Carrying a lower bound's operators from one geometry to the next: 5 electrons in 5 orbitals of Cl···Cl···SiH₃ with Cl1 3.24 Å from Cl2 and 2.23 Å from Si

The reacting complex Cl···Cl···SiH₃, with Cl1 3.24 Å from Cl2 and 2.23 Å from Si, in a straight line. Bond lengths in Å: Si–H6 1.46. We keep 5 electrons in 5 localized ROHF/6-31G orbitals of the doublet, and freeze the other 46. Filled in the mean field: 1 = σ(Cl1–Si), 2 = σ(Si–H6). Half filled: 3 = p(Cl2). Empty: 4 = σ*(Cl1–Si), 5 = σ*(Si–H6).

Let a_p and b_p remove an up and a down electron from orbital p, and E_pq = a_p†a_q + b_p†b_q. Then H = Σ h_pq E_pq + ½ Σ (pq|rs) (E_pq E_rs − δ_qr E_ps) is defined by these rounded integrals, with h_pq = h_qp and (pq|rs) = (qp|rs) = (rs|pq). Any others are set to zero. That can drop small repulsion integrals, apart from their mean field, which we add to h. With that and the rounding, this H is only a model of the active space. Energies are in millihartree.
h11 = −1856, h22 = −1754, h33 = −1013, h44 = −1237, h55 = −1115, h12 = −64, h13 = −19, h14 = 4, h15 = −33, h23 = 1, h24 = 55, h25 = 7, h34 = 31, h35 = −7, h45 = 88
(11|11) = 535, (11|22) = 246, (11|33) = 145, (11|44) = 381, (11|55) = 265, (22|22) = 569, (22|33) = 92, (22|44) = 298, (22|55) = 499, (33|33) = 541, (33|44) = 124, (33|55) = 96, (44|44) = 356, (44|55) = 303, (55|55) = 478
(12|12) = 6, (13|13) = 2, (14|14) = 81, (15|15) = 10, (24|24) = 20, (25|25) = 125, (34|34) = 2, (45|45) = 22
(11|12) = 13, (11|13) = 19, (11|14) = 66, (11|15) = −12, (11|24) = −26, (11|25) = 39, (11|34) = −5, (11|45) = −32, (22|12) = −3, (22|13) = 10, (22|14) = −51, (22|15) = 31, (22|23) = −4, (22|24) = −2, (22|25) = −85, (22|34) = −10, (22|35) = 5, (33|13) = −20, (33|14) = 24, (33|15) = −4, (33|23) = 3, (33|24) = −5, (33|25) = 5, (33|34) = 19, (33|35) = −3, (33|45) = −7, (44|12) = 8, (44|13) = 14, (44|14) = −5, (44|24) = −6, (44|25) = 42, (44|34) = −9, (44|45) = −8, (55|13) = 11, (55|14) = −47, (55|15) = 25, (55|23) = −3, (55|24) = −5, (55|25) = −77, (55|34) = −10, (55|35) = 4
(12|14) = −5, (12|15) = 4, (12|24) = −9, (12|25) = 13, (12|45) = −9, (13|25) = 2, (14|15) = −15, (14|24) = −2, (14|25) = −12, (14|34) = 5, (14|45) = −8, (15|24) = −7, (15|25) = −6, (15|45) = −8, (23|25) = 2, (24|25) = −2, (24|45) = 18, (25|34) = −2, (25|45) = −6

E₀ is the lowest energy of this finite-basis H for 5 electrons with total spin 1/2. ⟨H⟩ is linear in the moments γ_pq = ⟨E_pq⟩ and Γ(pq|rs) = ⟨E_pq E_rs⟩ − δ_qr γ_ps, the spin-free one- and two-electron reduced density matrices (RDMs). As H is real, we can take the state to be real, with γ_pq = γ_qp and Γ(pq|rs) = Γ(rs|pq) = Γ(qp|sr). Minimizing ⟨H⟩ over all values of the moments that meet a chosen set of necessary conditions is a semidefinite program, and gives a lower bound (the variational 2-RDM method, or bootstrap).

Our operators are the excitations E_pq, the triplet excitations M_pq = √6 b_p†a_q, the singlet pairs S_pq = b_q a_p + b_p a_q, the triplet pairs T_pq = √6 a_q a_p, the hole pairs S† and T†, and c_p = √2 a_p and c†. The square roots only clear fractions. Averaging a state over all directions of its spin leaves γ and Γ unchanged, so we always do so, for trial states too. Then γ and Γ determine the averages of our operators' products. Normal ordering gives
⟨E_pq†E_rs⟩ = δ_pr γ_qs + Γ(qp|rs)
⟨M_pq†M_rs⟩ = 3δ_pr γ_qs − Γ(qp|rs) − 2Γ(qs|rp)
⟨S_pq†S_rs⟩ = Γ(pr|qs) + Γ(ps|qr)
For holes, add 2δ_pq w_rs + 2δ_rs w_pq − δ_ps w_rq − δ_rq w_ps to each Γ(pq|rs), where w = δ − γ.

The N-representability conditions that we impose are:
- Sum rules, two for the number of electrons and one for the total spin: Σ γ_pp = 5, Σ_r Γ(pq|rr) = 4γ_pq and Σ Γ(pq|qp) = −4.
- Box bounds: 0 ≤ γ_pp ≤ 2, 0 ≤ Γ(pp|qq) ≤ 4, and any other γ is within ±1 and Γ within ±2.
- ⟨A†A⟩ ≥ 0 for each single operator A above.
- The square O†O has ⟨O†O⟩ ≥ 0 for every real combination O of the operators in a chosen basis, so that their moment matrix ⟨A†B⟩ is positive semidefinite. It has a block for each type of operator, and the constant 1 counts as type E. Complete blocks give the P (S, T), Q (S†, T†) and G (E, M) conditions.

This H is small enough to diagonalize, so we do that first. To make a trial state, we take the main kets of the exact lowest state, and optimize and round their amplitudes. This trial state, which we don't normalize, gives an upper bound. In its kets, pq creates the singlet pair a_p†b_q† + a_q†b_p†, pp creates a_p†b_p†, and a lone p creates a_p†.
ψ = 500|11 22 3⟩ − 49|11 55 3⟩ − 35|22 44 3⟩ − 7|11 44 3⟩ + 6|22 45 3⟩ − 5|14 22 3⟩ − 4|12 45 3⟩ + 4|44 55 3⟩ − 3|12 44 3⟩ − 3|12 55 3⟩ + 3|22 44 1⟩ − 3|22 55 3⟩
Its energy is U ≈ −5704.147, and its correlation energy, counted from its first ket, is 19.1. The orbitals hold 1.99, 1.98, 1.00, 0.01 and 0.02 electrons. By the gap we mean U minus the lower bound, and by a gain or loss a rise or fall of the lower bound. We also solve with complete blocks beforehand, and use that bound and E₀ to judge our progress and decide when to stop.

We start from the 68 operators that come nearest to annihilating ψ, and add 7 by a quick search that, after each solve, takes the candidate with the highest estimated gain per operator. That gives this basis:
Block E: all but the constant, E11, E22, E31, E32, E33, E43, E51 and E53
Block M: all but M31, M32, M33, M41, M42, M43, M51, M52 and M53
Block S: all but S11, S12, S13 and S23
Block S†: all but S34†, S35† and S45†
Block T: all but T12 and T13
Block T†: all but T34†, T35† and T45†
Block c: c4, c5
Block c†: c1†, c2†
The bound is then −5715.07.

At each step we look for single operators or small groups that would rule out the current minimizer, and shortlist them, mainly by cheap estimates that use ψ. We try each candidate by solving again, and keep the one that raises the bound most per operator. Those that we show or work through are picked afterwards: the winner, and a sample that favours large gains and violations. Choices are made before rounding, and ties or very near ties are broken arbitrarily. Gains, losses and computed bounds follow from the rounded gaps, so a very small gain or loss shows as zero. Moments, matrix entries, weights and other diagnostics are each rounded from unrounded values, so they can disagree in the last digits, or show as zero when small. Numbers are computed in floating point unless they are called proved. Proved bounds are rounded outwards, and the windows between them come from the printed numbers, as do percentages. By the minimizer we mean the optimal moments, taken near their analytic centre if they aren't unique.

The dual solution is a certificate: it writes ⟨H⟩ as the bound plus nonnegative terms, such as weighted squares. A term's slack is its value in ψ, so the slacks add up to the gap and show where the bound, or ψ, falls short. In a tight certificate, an operator's square can therefore have a large weight only if the operator nearly annihilates ψ. A certificate's split into squares isn't unique, so squares that we quote in different places can come from different splits. If a square averages to −v at the minimizer, forcing it up to zero should raise the bound by about kv²/2, where k is its stiffness. A new operator often gains more than that, since it allows other squares too. One extra solve gives the stiffness of every square: 1/k = gᵀ(∇²Φ)⁻¹g, where g is the gradient of that average with respect to the independent moments, and Φ = −μ Σ log det is the interior-point solver's barrier, summed over the blocks and scalar inequalities, at the central path's point with μ = gap/200. These estimates can be a poor guide, so we leave them out at steps where box bounds account for much of the gap, and out of a step's table, or its set of worked examples, if that has an estimate far above the gap.

Step 1. The gap is 10.92. We try 35 candidates, and show 13.
(a) The minimizer has Γ(14|33) = −0.138 (−0.02 in ψ; coefficient 48 in ⟨H⟩, counting every term with this moment), γ22 = 1.96, γ33 = 1.00, γ44 = 0.027, Γ(14|22) = −0.12, Γ(14|41) = 0.000, Γ(22|22) = 1.96, Γ(22|33) = 1.96 and Γ(33|33) = 0.00. For O = E14 + 0.9 E33 − 0.4 E22,
⟨O†O⟩ = [γ44 + Γ(14|41)] + 0.81[γ33 + Γ(33|33)] + 0.16[γ22 + Γ(22|22)] + 1.8Γ(14|33) − 0.8Γ(14|22) − 0.72Γ(22|33) = 0.027 + 0.810 + 0.627 − 0.248 + 0.096 − 1.411 = −0.099, against 0.025 in ψ.
Adding E22 and E33 would give the enlarged matrix the lowest eigenvalue −0.085, whose eigenvector's square has stiffness 760, which suggests a gain of 2.7. They gain 5.63, and separately they gain 0.27 and 1.37.
(b) The minimizer has Γ(23|35) = −0.31 (0.00 in ψ; coefficient 0 in ⟨H⟩), Γ(23|32) = −0.99, Γ(25|33) = 0.01, Γ(33|55) = 0.043 and Γ(35|53) = −0.030. For O = S35 + 0.3 S23,
⟨O†O⟩ = [Γ(33|55) + Γ(35|53)] + 0.09[Γ(22|33) + Γ(23|32)] + 0.6[Γ(23|35) + Γ(25|33)] = 0.013 + 0.087 − 0.180 = −0.080, against 0.10 in ψ.
Adding S23 would give eigenvalue −0.087 and stiffness 4.2, so we expect 0.02. It gains 0.06. The new minimizer satisfies this square mainly by moving Γ(23|35) from −0.31 to 0.03.
(c) The minimizer has Γ(11|11) = 1.965 (1.988 in ψ) and Γ(14|15) = 0.13 (0.02 in ψ; coefficient −30 in ⟨H⟩). For A = S11†, B = S44† and C = S45†,
⟨A†A⟩ = 4 − 4γ11 + 2Γ(11|11) = 0.038
⟨A†B⟩ = 2Γ(14|14) = −0.39, ⟨B†B⟩ = 4 − 4γ44 + 2Γ(44|44) = 3.93
⟨A†C⟩ = 2Γ(14|15) = 0.27, ⟨B†C⟩ = −2γ45 + 2Γ(44|45) = 0.00, ⟨C†C⟩ = 2 − γ44 − γ55 + Γ(44|55) + Γ(45|54) = 1.94
So O = A + 0.1B − 0.1C has ⟨O†O⟩ = −0.035, against 0.015 in ψ.
Adding S45† would give eigenvalue −0.053 and stiffness 6.6, so we expect 0.01. It gains 2.63.
Gains from other candidates: E32 → 0.05; E53 → 0.10; M33 and M52 → 0.95; M41 → 1.83; M41 and M52 → 3.00; M51 → 0.37; S11 → 1.42; S12 → 0.50; S35† → 0.04; T12 → 0.07.
We keep E22 and E33. The sum E22 + E55 counts the electrons in σ(Si–H6) and σ*(Si–H6) together, and that number fluctuates much less than its parts: its variance is 0.0013 in ψ, against 0.039 for E22 alone. The new certificate has E22 in the square of E14 + 0.93 E33 − 0.67 E25 − 0.51 E55 − 0.44 E22 + …, with weight 42.

In tables, O combines the new operators, and perhaps some already in the basis, so that its square has a negative average at the minimizer.

Steps 2 to 5, showing only what we keep:
step | gap | add | O | ⟨O†O⟩ | in ψ | gain
2 | 5.29 | S45† | S11† + 0.1 S44† − 0.1 S45† | −0.024 | 0.015 | 1.57
3 | 3.72 | S11 | S44 + 0.1 S11 | −0.026 | 0.0048 | 0.69
4 | 3.03 | M52 | M25 − 0.6 M14 − 0.13 M52 | −0.022 | 0.019 | 0.61
5 | 2.423 | M41 | M25 − 0.9 M14 + 0.1 M41 − 0.1 M52 | −0.034 | 0.0056 | 0.455

With 6 operators added, the gap is 1.968. We stop here, and accept this gap against the 0.748 that complete blocks would leave. We try removing each operator in turn, and drop 14 that add little. We keep these, with a gap of 2.121:
Block E: all but the constant, E11, E23, E31, E32, E43, E51 and E53
Block M: all but M13, M24, M31, M32, M33, M42, M43, M51 and M53
Block S: all but S12, S13, S15, S23, S24 and S34
Block S†: all but S34† and S35†
Block T: all but T12, T13, T35 and T45
Block T†: T14†, T15†, T23†, T24†, T25†

The sum-of-squares certificate for the conditions that we chose, rounded to rational numbers and verified in exact arithmetic, proves E₀ ≥ −5706.268. These are some of its main squares:
weight | operator | slack
152 | E25 − 0.15 E33 − 0.13 E14 + 0.11 E52 + … | 0.08
129 | S11† + 0.31 S14† + 0.07 S44† + 0.07 S22† + … | 0.10
98 | S22† − 0.3 S25† − 0.15 S12† + 0.1 S55† + … | 0.04
52 | M25 + 0.45 M22 − 0.23 M14 − 0.2 M44 + … | 0.05
To see why E25 and E52 go together, note that E25|11 55 3⟩ = E52|11 22 3⟩. These kets have amplitudes −49 and 500 in ψ, so they cancel in E25 + 0.098 E52. Its square averages to 0.00021 in ψ, against 0.019 for E25 alone.
Note that S11†|22 44 3⟩ = S44†|11 22 3⟩. These kets have amplitudes −35 and 500 in ψ, so they cancel in S11† + 0.07 S44†. Its square averages to 0.0013 in ψ, against 0.021 for S11† alone.
Note that S22†|11 55 3⟩ = S55†|11 22 3⟩. These kets have amplitudes −49 and 500 in ψ, so they cancel in S22† + 0.098 S55†. Its square averages to 0.00080 in ψ, against 0.039 for S22† alone.

With the trial state, we have proved −5706.268 ≤ E₀ ≤ −5704.147, a window of 2.121, or 11% of ψ's correlation energy. Our earlier diagonalization gave E₀ ≈ −5704.248, so the lower bound is off by 2.020 and the upper by 0.101.

The next geometry: 5 electrons in 5 orbitals of Cl···Cl···SiH₃ with Cl1 2.73 Å from Cl2 and 2.36 Å from Si. We number each geometry's orbitals to match the last as well as we can, by their names, integrals and mean-field density, and carry each operator over by those numbers. H now has these integrals:
h11 = −1757, h22 = −1746, h33 = −1071, h44 = −1245, h55 = −1109, h12 = −54, h13 = −33, h14 = −6, h15 = −30, h23 = 2, h24 = 51, h25 = 11, h34 = 61, h35 = −17, h45 = 96
(11|11) = 495, (11|22) = 233, (11|33) = 184, (11|44) = 362, (11|55) = 250, (22|22) = 568, (22|33) = 102, (22|44) = 296, (22|55) = 499, (33|33) = 523, (33|44) = 146, (33|55) = 107, (44|44) = 353, (44|55) = 301, (55|55) = 479
(12|12) = 6, (13|13) = 13, (14|14) = 80, (15|15) = 10, (24|24) = 21, (25|25) = 125, (34|34) = 7, (45|45) = 21
(11|12) = 12, (11|13) = 36, (11|14) = 68, (11|15) = −12, (11|24) = −25, (11|25) = 35, (11|34) = −7, (11|45) = −30, (22|12) = −4, (22|13) = 22, (22|14) = −52, (22|15) = 31, (22|23) = −8, (22|25) = −84, (22|34) = −23, (22|35) = 11, (33|13) = −48, (33|14) = 30, (33|15) = −5, (33|23) = 5, (33|24) = −6, (33|25) = 7, (33|34) = 38, (33|35) = −7, (33|45) = −9, (44|12) = 8, (44|13) = 30, (44|14) = −7, (44|24) = −6, (44|25) = 41, (44|34) = −19, (44|45) = −8, (55|13) = 24, (55|14) = −48, (55|15) = 25, (55|23) = −6, (55|24) = −5, (55|25) = −78, (55|34) = −22, (55|35) = 9
(12|14) = −4, (12|15) = 4, (12|24) = −9, (12|25) = 13, (12|45) = −9, (13|25) = 5, (13|34) = −7, (14|15) = −15, (14|25) = −12, (14|34) = 14, (14|45) = −8, (15|24) = −7, (15|25) = −6, (15|45) = −8, (23|25) = 5, (24|45) = 18, (25|34) = −5, (25|45) = −7

As before, we first diagonalize H, solve with complete blocks, and make a trial state:
ψ = 200|11 22 3⟩ − 20|11 55 3⟩ − 16|22 44 3⟩ + 4|13 22 4⟩ + 4|22 44 1⟩ − 3|11 44 3⟩ + 3|22 45 3⟩ − 2|11 22 4⟩ − 2|12 45 3⟩ + 2|44 55 3⟩ + |11 25 4⟩ + |11 33 5⟩ − |12 55 3⟩ − |22 55 3⟩
Its energy is U ≈ −5555.655, and its correlation energy, counted from its first ket, is 21. The orbitals hold 1.98, 1.98, 1.00, 0.02 and 0.02 electrons.

With the same 67 operators, the bound is −5590.2 and the gap is 34.5. This is what removing some of them would lose, for the last H and for this one:
operator | loss before | loss now
E45 | 0.277 | 0.5
E54 | 0.231 | 0.2
M23 | 0.019 | 0.0
M34 | 0.321 | 0.8
M54 | 0.047 | 0.0
S11† | 5.00 | 9.6
S14† | 0.666 | 1.7
T25 | 0.192 | 0.2
T34 | 0.482 | 1.0
T14† | 0.182 | 0.2

Step 1. The gap is 34.5. We try 35 candidates, and show 9.
Slack in each block or other part of the certificate, leaving out any that rounds to zero: box bounds 29.4, E 2.7, M 0.7, S 0.4, S† 0.8, T 0.4, T† 0.1.
Terms with most slack, taking at most one from each block: 14(2 − Γ(13|34)) has 27.
The off-diagonal moments that lower the minimizer's energy most, relative to ψ, are Γ(13|34) = 2 (0.04 in ψ; coefficient −14 in ⟨H⟩), Γ(22|23) = 1.00 (0.00 in ψ; coefficient −16 in ⟨H⟩) and Γ(13|33) = 0.04 (0.00 in ψ; coefficient −96 in ⟨H⟩).
add | O | ⟨O†O⟩ | in ψ | gain
E31 | E34 − 0.8 E31 | −2.5 | 0.61 | 28.7
E43 | E13 − 0.8 E43 | −2.5 | 0.58 | 27.2
M31 | M21 + 0.6 M31 | −2.5 | 1.1 | 25.4
M32 | M22 + 0.6 M32 | −2.5 | 1.1 | 2.0
M33 | M14 + 0.7 M33 | −4.0 | 1.4 | 28.1
S23 | S33 − 0.8 S23 | −2.6 | 0.63 | 2.0
S34† | S13† − 0.8 S34† | −2.5 | 0.58 | 27.8
S35† | S25† + 0.6 S35† | −0.84 | 0.36 | 2.1
T13 | T34 − 0.5 T13 | −1.3 | 0.71 | 23.1
We keep E31, which moves an electron from σ(Cl1–Si) to p(Cl2).

Step 2. The gap is 5.84. We try 37 candidates, and show 7.
Slack by part: E 3.1, M 0.9, S 0.5, S† 0.9, T 0.3, T† 0.1.
Off the diagonal, the energy is lowered most by Γ(11|14) = −0.06 (−0.02 in ψ; coefficient 136 in ⟨H⟩), Γ(22|34) = 0.06 (−0.02 in ψ; coefficient −46 in ⟨H⟩) and Γ(14|14) = −0.189 (−0.159 in ψ; coefficient 80 in ⟨H⟩).
add | lowest eigenvector of the enlarged matrix | eigenvalue −v | eigenvector's square in ψ | k | kv²/2 | gain
E23 | 0.9 E23 + 0.3 E14 + 0.3 E34 − 0.2 E54 + … | −0.037 | 0.033 | 59 | 0.04 | 0.22
E43 | 0.7 E13 + 0.5 E25 − 0.3 E14 − 0.2 E43 + … | −0.051 | 0.041 | 580 | 0.75 | 1.41
E51 | 0.6 E14 + 0.5 E25 + 0.3 E24 − 0.04 E51 + … | −0.0023 | 0.0071 | 26000 | 0.07 | 0.19
S13 | S44 + 0.2 S13 + 0.1 S33 + 0.1 S45 + … | −0.031 | 0.019 | 700 | 0.34 | 0.67
S34† | 0.6 S12† − 0.6 S13† + 0.3 S11† + 0.3 S34† + … | −0.085 | 0.067 | 28 | 0.10 | 0.80
T13 | 0.8 T34 + 0.6 T14 − 0.08 T13 − 0.04 T24 + … | −0.019 | 0.027 | 720 | 0.13 | 0.26
T35† | T25† + 0.1 T23† − 0.06 T24† + 0.06 T35† + … | −0.0093 | 0.012 | 79 | <0.01 | 0.03
We keep E43, which moves an electron from p(Cl2) to σ*(Cl1–Si).

Step 3. The gap is 4.43. We try 34 candidates, and show 12.
(a) The minimizer has Γ(13|34) = 0.16 (0.04 in ψ; coefficient −14 in ⟨H⟩). For A = M14, B = M33 and C = M41,
⟨A†A⟩ = 3γ44 − 2Γ(11|44) − Γ(14|41) = 0.060
⟨A†B⟩ = −2Γ(13|34) − Γ(14|33) = −0.292, ⟨B†B⟩ = 3γ33 − 3Γ(33|33) = 2.99
⟨A†C⟩ = −3Γ(14|14) = 0.534, ⟨B†C⟩ = −2Γ(13|34) − Γ(14|33) = −0.29, ⟨C†C⟩ = 3γ11 − 2Γ(11|44) − Γ(14|41) = 5.93
So O = A + 0.1B − 0.1C has ⟨O†O⟩ = −0.010, against 0.025 in ψ.
Adding M33 would give eigenvalue −0.023 and stiffness 26, so we expect 0.01. It gains 0.41.
(b) The minimizer has Γ(14|34) = −0.060 (−0.02 in ψ; coefficient 28 in ⟨H⟩), Γ(14|14) = −0.178 (−0.159 in ψ; coefficient 80 in ⟨H⟩), Γ(11|11) = 1.98, Γ(11|13) = −0.03, Γ(11|33) = 1.97, Γ(13|31) = −0.97 and Γ(44|44) = 0.0170. For O = S44 + 0.1 S11 + 0.1 S13,
⟨O†O⟩ = 2Γ(44|44) + 0.02Γ(11|11) + 0.01[Γ(11|33) + Γ(13|31)] + 0.4Γ(14|14) + 0.4Γ(14|34) + 0.04Γ(11|13) = 0.0340 + 0.0396 + 0.0100 − 0.0712 − 0.0240 − 0.0012 = −0.0128, against 0.0061 in ψ.
Adding S13 would give eigenvalue −0.019 and stiffness 1100, so we expect 0.20. It gains 0.48.
Gains from other candidates: the constant → 0.42; E11 → 0.42; E32 → 0.12; M31 → 0.05; M43 → 0.15; M51 → 0.05; S34 → 0.02; S34† → 0.24; T13† → 0.22; T34† → 0.03.
We keep S13, which takes a singlet pair from σ(Cl1–Si) and p(Cl2).

Step 4. The gap is 3.95. We try 34 candidates, and show 6.
Slack by part: single operators 0.03, E 2.21, M 0.38, S 0.45, S† 0.63, T 0.17, T† 0.08.
Terms with most slack: the square of E34 − 0.85 E13 − 0.54 E25 − 0.53 E45 + … with weight 25 has 1.2; the square of S23† + 0.61 S25† − 0.16 S15† − 0.14 S22† + … with weight 26 has 0.27.
Off the diagonal, the energy is lowered most by Γ(15|22) = −0.034 (−0.001 in ψ; coefficient 62 in ⟨H⟩), γ34 = −0.026 (−0.010 in ψ; coefficient 122 in ⟨H⟩) and Γ(11|14) = −0.031 (−0.019 in ψ; coefficient 136 in ⟨H⟩).
add | eigenvector | −v | in ψ | k | kv²/2 | gain
1 | 0.4 E34 − 0.4 E13 + 0.3 E22 − 0.6 + … | −0.0026 | 0.0088 | 30000 | 0.10 | 0.43
M33 | 0.9 M14 + 0.3 M23 + 0.2 M11 + 0.09 M33 + … | −0.022 | 0.025 | 61 | 0.01 | 0.46
M43 | 0.6 M44 − 0.5 M14 + 0.3 M25 + 0.05 M43 + … | −0.0042 | 0.0075 | 2300 | 0.02 | 0.05
S34 | 0.7 S34 − 0.5 S45 − 0.4 S44 + 0.3 S14 + … | −0.011 | 0.012 | 800 | 0.05 | 0.12
S34† | 0.8 S12† − 0.5 S13† + 0.2 S11† + 0.2 S34† + … | −0.050 | 0.045 | 17 | 0.02 | 0.29
T35† | T25† + 0.1 T23† + 0.05 T35† + 0.05 T14† + … | −0.0075 | 0.010 | 46 | <0.01 | 0.02
We keep M33, which flips the spin in p(Cl2).

With 4 operators added, the gap is 3.49. We stop here, and accept this gap against the 1.548 that complete blocks would leave. We try removing each operator in turn, and drop E35, E42, M45, M54, T14, T23 and T34, which add little. The gap is then 3.74.

The sum-of-squares certificate for the conditions that we chose, rounded to rational numbers and verified in exact arithmetic, proves E₀ ≥ −5559.40. These are some of its main squares:
weight | operator | slack
152 | E25 − 0.15 E14 − 0.14 E15 − 0.12 E33 + … | 0.25
102 | S22† − 0.65 S25† − 0.14 S12† + 0.12 S11† + … | 0.10
61 | S55 − 0.67 S25 + 0.19 S35 + 0.16 S44 + … | 0.09
41 | M14 + 0.4 M44 − 0.26 M25 + 0.12 M12 + … | 0.37
Since E25 puts an electron into the nearly full σ(Si–H6), it nearly annihilates ψ, and its square averages to only 0.020 there.

With the trial state, we have proved −5559.40 ≤ E₀ ≤ −5555.65, a window of 3.75, or 18% of ψ's correlation energy. Our earlier diagonalization gave E₀ ≈ −5555.85, so the lower bound is off by 3.55 and the upper by 0.20.

The next geometry: 5 electrons in 5 orbitals of Cl···Cl···SiH₃ with Cl1 2.45 Å from Cl2 and 2.54 Å from Si. H now has these integrals:
h11 = −1625, h22 = −1724, h33 = −1122, h44 = −1225, h55 = −1085, h12 = −40, h13 = −39, h14 = −18, h15 = −27, h23 = −8, h24 = 49, h25 = 15, h34 = 72, h35 = −28, h45 = 101
(11|11) = 440, (11|22) = 211, (11|33) = 233, (11|44) = 330, (11|55) = 225, (22|22) = 567, (22|33) = 114, (22|44) = 293, (22|55) = 499, (33|33) = 482, (33|44) = 169, (33|55) = 119, (44|44) = 345, (44|55) = 296, (55|55) = 479
(12|12) = 5, (13|13) = 35, (14|14) = 76, (15|15) = 9, (24|24) = 21, (25|25) = 126, (34|34) = 20, (45|45) = 21
(11|12) = 10, (11|13) = 43, (11|14) = 72, (11|15) = −13, (11|23) = 6, (11|24) = −21, (11|25) = 30, (11|45) = −27, (22|12) = −5, (22|13) = 35, (22|14) = −50, (22|15) = 29, (22|23) = −11, (22|25) = −83, (22|34) = −38, (22|35) = 18, (33|13) = −74, (33|14) = 28, (33|15) = −5, (33|23) = 7, (33|24) = −6, (33|25) = 9, (33|34) = 57, (33|35) = −11, (33|45) = −11, (44|12) = 8, (44|13) = 45, (44|14) = −7, (44|24) = −5, (44|25) = 41, (44|34) = −29, (44|45) = −7, (55|13) = 37, (55|14) = −47, (55|15) = 24, (55|23) = −9, (55|24) = −5, (55|25) = −79, (55|34) = −38, (55|35) = 16, (55|45) = 5
(12|24) = −8, (12|25) = 13, (12|45) = −8, (13|25) = 7, (13|34) = −19, (14|15) = −14, (14|25) = −11, (14|34) = 23, (14|45) = −7, (15|24) = −7, (15|25) = −6, (15|45) = −7, (23|24) = −5, (23|25) = 8, (23|45) = −5, (24|45) = 18, (25|34) = −8, (25|35) = −5, (25|45) = −8

As before, we first diagonalize H, solve with complete blocks, and make a trial state:
ψ = 200|11 22 3⟩ − 20|11 55 3⟩ − 19|22 44 3⟩ + 13|13 22 4⟩ − 8|11 22 4⟩ + 7|22 44 1⟩ − 3|11 44 3⟩ + 3|14 22 3⟩ + 3|22 45 3⟩ + 2|11 33 5⟩ − 2|12 45 3⟩ + 2|44 55 3⟩ + |11 25 4⟩ − |12 55 3⟩ − |13 22 5⟩ − |13 55 4⟩ − |22 55 3⟩ + |25 33 1⟩
Its energy is U ≈ −5344.174, and its correlation energy, counted from its first ket, is 24. The orbitals hold 1.97, 1.98, 1.00, 0.03 and 0.02 electrons.

With the same 64 operators, the bound is −5392.8 and the gap is 48.6. This is what removing some of them would lose, for the last H and for this one:
operator | loss before | loss now
E12 | 0.37 | 0.6
E15 | 0.63 | 1.1
E21 | 0.31 | 0.5
E44 | 0.72 | 2.2
M52 | 1.44 | 2.0
S22† | 5.72 | 11.7
S25† | 0.91 | 2.6
S33† | 1.58 | 2.7

Step 1. The gap is 48.6. We try 38 candidates, and show 7.
(a) The minimizer has Γ(23|24) = 2 (0.00 in ψ; coefficient −10 in ⟨H⟩), γ22 = 1.97, γ44 = 0.05, Γ(23|32) = −0.99 and Γ(24|42) = −0.04. For O = E24 − 0.8 E32,
⟨O†O⟩ = [γ44 + Γ(24|42)] + 0.64[γ22 + Γ(23|32)] − 1.6Γ(23|24) = 0.01 + 0.63 − 3.20 = −2.56, against 0.64 in ψ.
Adding E32 would constrain Γ(23|24) and Γ(23|54), whose box-bound terms have slack 20.0 + 20.0 = 40.0. It gains 38.9.
(b) The minimizer has Γ(22|22) = 1.96, Γ(33|44) = 0.06 and Γ(34|43) = −0.01. For O = S34 − 0.6 S22,
⟨O†O⟩ = [Γ(33|44) + Γ(34|43)] + 0.72Γ(22|22) − 2.4Γ(23|24) = 0.05 + 1.41 − 4.80 = −3.34, against 1.4 in ψ.
Adding S34 would constrain Γ(23|24) and Γ(23|54), whose box-bound terms have slack 20.0 + 20.0 = 40.0. It gains 19.4.
Gains from other candidates: M24 → 9.9; M42 → 18.5; M45 → 0.0; S34† → 20.4; T34 → 0.0.
We keep E32, which moves an electron from σ(Si–H6) to p(Cl2).

Step 2. The gap is 9.73. We try 35 candidates, and show 8.
Terms with most slack: the square of E24 + 0.95 E54 − 0.8 E21 + 0.64 E12 + … with weight 21 has 2.0; the square of S11† + 0.44 S14† + 0.35 S22† + 0.33 S13† + … with weight 54 has 0.7.
Off the diagonal, the energy is lowered most by Γ(13|22) = −0.07 (−0.02 in ψ; coefficient 70 in ⟨H⟩), Γ(13|34) = 0.22 (0.12 in ψ; coefficient −38 in ⟨H⟩), Γ(22|35) = −0.09 (0.00 in ψ; coefficient 36 in ⟨H⟩) and Γ(11|13) = −0.04 (0.00 in ψ; coefficient 86 in ⟨H⟩).
add | eigenvector | −v | in ψ | k | kv²/2 | gain
1 | 0.4 E34 − 0.4 E13 + 0.3 E22 − 0.6 + … | −0.0081 | 0.0087 | 13000 | 0.43 | 1.36
E11 | 0.5 E22 − 0.4 E11 + 0.4 E34 − 0.4 E13 + … | −0.026 | 0.010 | 1500 | 0.51 | 1.36
E35 | 0.8 E35 + 0.4 E34 + 0.4 E14 + 0.1 E12 + … | −0.057 | 0.025 | 0.57 | <0.01 | 0.45
M24 | 0.7 M35 + 0.7 M24 + 0.08 M21 − 0.06 M11 + … | −0.21 | 0.023 | 0.025 | <0.01 | 0.04
M43 | 0.8 M14 − 0.4 M44 − 0.3 M34 − 0.1 M43 + … | −0.033 | 0.029 | 560 | 0.30 | 0.76
S34 | 0.7 S34 − 0.7 S25 − 0.1 S45 − 0.1 S44 + … | −0.14 | 0.012 | 0.028 | <0.01 | 0.59
S35† | 0.7 S23† + 0.5 S33† − 0.5 S22† − 0.1 S35† + … | −0.021 | 0.025 | 400 | 0.09 | 0.31
T34† | 0.8 T25† + 0.6 T14† − 0.2 T24† − 0.05 T34† + … | −0.0085 | 0.017 | 3.1 | <0.01 | 0.04
We keep the constant.

Step 3. The gap is 8.37. We try 36 candidates, and show 6.
add | eigenvector | −v | in ψ | k | kv²/2 | gain
E23 | 0.7 E23 − 0.7 E45 − 0.1 E44 − 0.05 E24 + … | −0.13 | 0.017 | 89 | 0.75 | 0.81
M24 | 0.7 M35 + 0.7 M24 + 0.08 M34 − 0.05 M14 + … | −0.23 | 0.021 | 0.022 | <0.01 | 0.17
S12 | 0.6 S55 + 0.6 S45 + 0.5 S44 − 0.05 S12 + … | −0.0049 | 0.0060 | 3300 | 0.04 | 0.10
S23 | 0.6 S55 − 0.6 S25 + 0.4 S35 − 0.1 S23 + … | −0.014 | 0.017 | 1100 | 0.11 | 0.26
S34† | 0.5 S22† + 0.5 S25† + 0.4 S13† − 0.3 S34† + … | −0.079 | 0.055 | 0.29 | <0.01 | 0.81
T23 | T25 + 0.3 T24 + 0.08 T23 − 0.05 T15 | −0.019 | 0.017 | 340 | 0.06 | 0.16
We keep E23, which moves an electron from p(Cl2) to σ(Si–H6). Since E23 puts an electron into the nearly full σ(Si–H6), it nearly annihilates ψ, and its square averages to only 0.011 there. The new certificate has E23 in the square of E24 + 0.79 E25 − 0.69 E23 + 0.39 E45 − 0.7 + …, with weight 14, and its cross terms with E23 supply −7.4 of the coefficient −10 of Γ(23|54) in ⟨H⟩.

Step 4. The gap is 7.56. We try 35 candidates, and show 9.
Slack by part: single operators 0.1, E 4.0, M 1.0, S 0.9, S† 1.2, T 0.1, T† 0.3.
(a) The minimizer has Γ(23|24) = 0.119 (0.00 in ψ; coefficient −10 in ⟨H⟩), Γ(22|22) = 1.97, Γ(25|25) = −0.216, Γ(33|44) = 0.050, Γ(34|43) = −0.014, Γ(35|45) = 0 and Γ(55|55) = 0.025. For O = S55 − 0.7 S34 + 0.15 S22,
⟨O†O⟩ = 2Γ(55|55) + 0.49[Γ(33|44) + Γ(34|43)] + 0.045Γ(22|22) − 2.8Γ(35|45) + 0.6Γ(25|25) − 0.42Γ(23|24) = 0.050 + 0.018 + 0.089 + 0.000 − 0.130 − 0.050 = −0.023, against 0.018 in ψ.
Adding S34 would give eigenvalue −0.035 and stiffness 0.010, so we expect less than 0.01. It gains 0.47.
(b) The minimizer has Γ(23|24) = 0.12 (0.00 in ψ; coefficient −10 in ⟨H⟩) and Γ(13|14) = −0.08 (0.00 in ψ; coefficient 0 in ⟨H⟩). For A = S22†, B = S13†, C = S11† and D = S34†,
⟨A†A⟩ = 4 − 4γ22 + 2Γ(22|22) = 0.05
⟨A†B⟩ = 2Γ(12|32) = 0.002, ⟨B†B⟩ = 2 − γ11 − γ33 + Γ(11|33) + Γ(13|31) = 0.04
⟨A†C⟩ = 2Γ(12|12) = 0.02, ⟨B†C⟩ = −2γ13 + 2Γ(11|13) = 0.01, ⟨C†C⟩ = 4 − 4γ11 + 2Γ(11|11) = 0.07
⟨A†D⟩ = 2Γ(23|24) = 0.24, ⟨B†D⟩ = −γ14 + Γ(13|34) + Γ(14|33) = 0.19, ⟨C†D⟩ = 2Γ(13|14) = −0.16, ⟨D†D⟩ = 2 − γ33 − γ44 + Γ(33|44) + Γ(34|43) = 0.99
So O = A + 0.9B − 0.7C − 0.5D has ⟨O†O⟩ = −0.20, against 0.20 in ψ.
Adding S34† would give eigenvalue −0.10 and stiffness 2.3, so we expect 0.01. It gains 1.19.
Gains from other candidates: E42 → 0.22; M31 → 0.41; M32 → 0.07; M51 → 0.45; M54 → 0.14; S12 → 0.10; S23 → 0.25.
We keep S34†, which puts a singlet pair into p(Cl2) and σ*(Cl1–Si). Note that S13†|13 22 4⟩ = 2 S34†|11 22 3⟩ and S13†|14 22 3⟩ = −S34†|11 22 3⟩. In ψ, |13 22 4⟩, |14 22 3⟩ and |11 22 3⟩ have amplitudes 13, 3 and 200, so they cancel in S13† − 0.12 S34†. Its square averages to 0.0095 in ψ, against 0.024 for S13† alone. The new certificate has S34† in the square of S13† − 0.64 S33† + 0.36 S22† − 0.17 S34† + …, with weight 35, and its cross terms with S34† supply −12 of the coefficient −38 of Γ(13|34) in ⟨H⟩.

With 4 operators added, the gap is 6.37. We stop here, and accept this gap against the 3.25 that complete blocks would leave. We try removing each operator in turn, and drop M15, M34, M35, T15, T23† and T24†, which add little. The gap is then 6.56.

The sum-of-squares certificate for the conditions that we chose, rounded to rational numbers and verified in exact arithmetic, proves E₀ ≥ −5350.74. These are some of its main squares:
weight | operator | slack
252 | E25 − 0.23 E55 − 0.21 E22 + 0.49 + … | 0.3
143 | E55 + 0.98 E22 − 0.24 E33 − 1.74 + … | 0.6
80 | S22† − 0.21 S12† − 0.2 S23† − 0.16 S25† + … | 0.3
33 | M14 + 0.36 M44 − 0.24 M25 + 0.15 M12 + … | 0.4

With the trial state, we have proved −5350.74 ≤ E₀ ≤ −5344.17, a window of 6.57, or 27% of ψ's correlation energy. Our earlier diagonalization gave E₀ ≈ −5344.54, so the lower bound is off by 6.20 and the upper by 0.37.

Here is a summary, with the gap that each H has if we give it the final basis, or complete blocks:
Cl1–Cl2 minus Cl1–Si in Å | gap at first | added | dropped | kept | gap then | with the final basis | with complete blocks
1.01 | 10.92 | 6 | 14 | 67 | 2.121 | 1.574 | 0.748
0.37 | 34.5 | 4 | 7 | 64 | 3.74 | 3.07 | 1.548
−0.09 | 48.6 | 4 | 6 | 62 | 6.56 | 6.56 | 3.25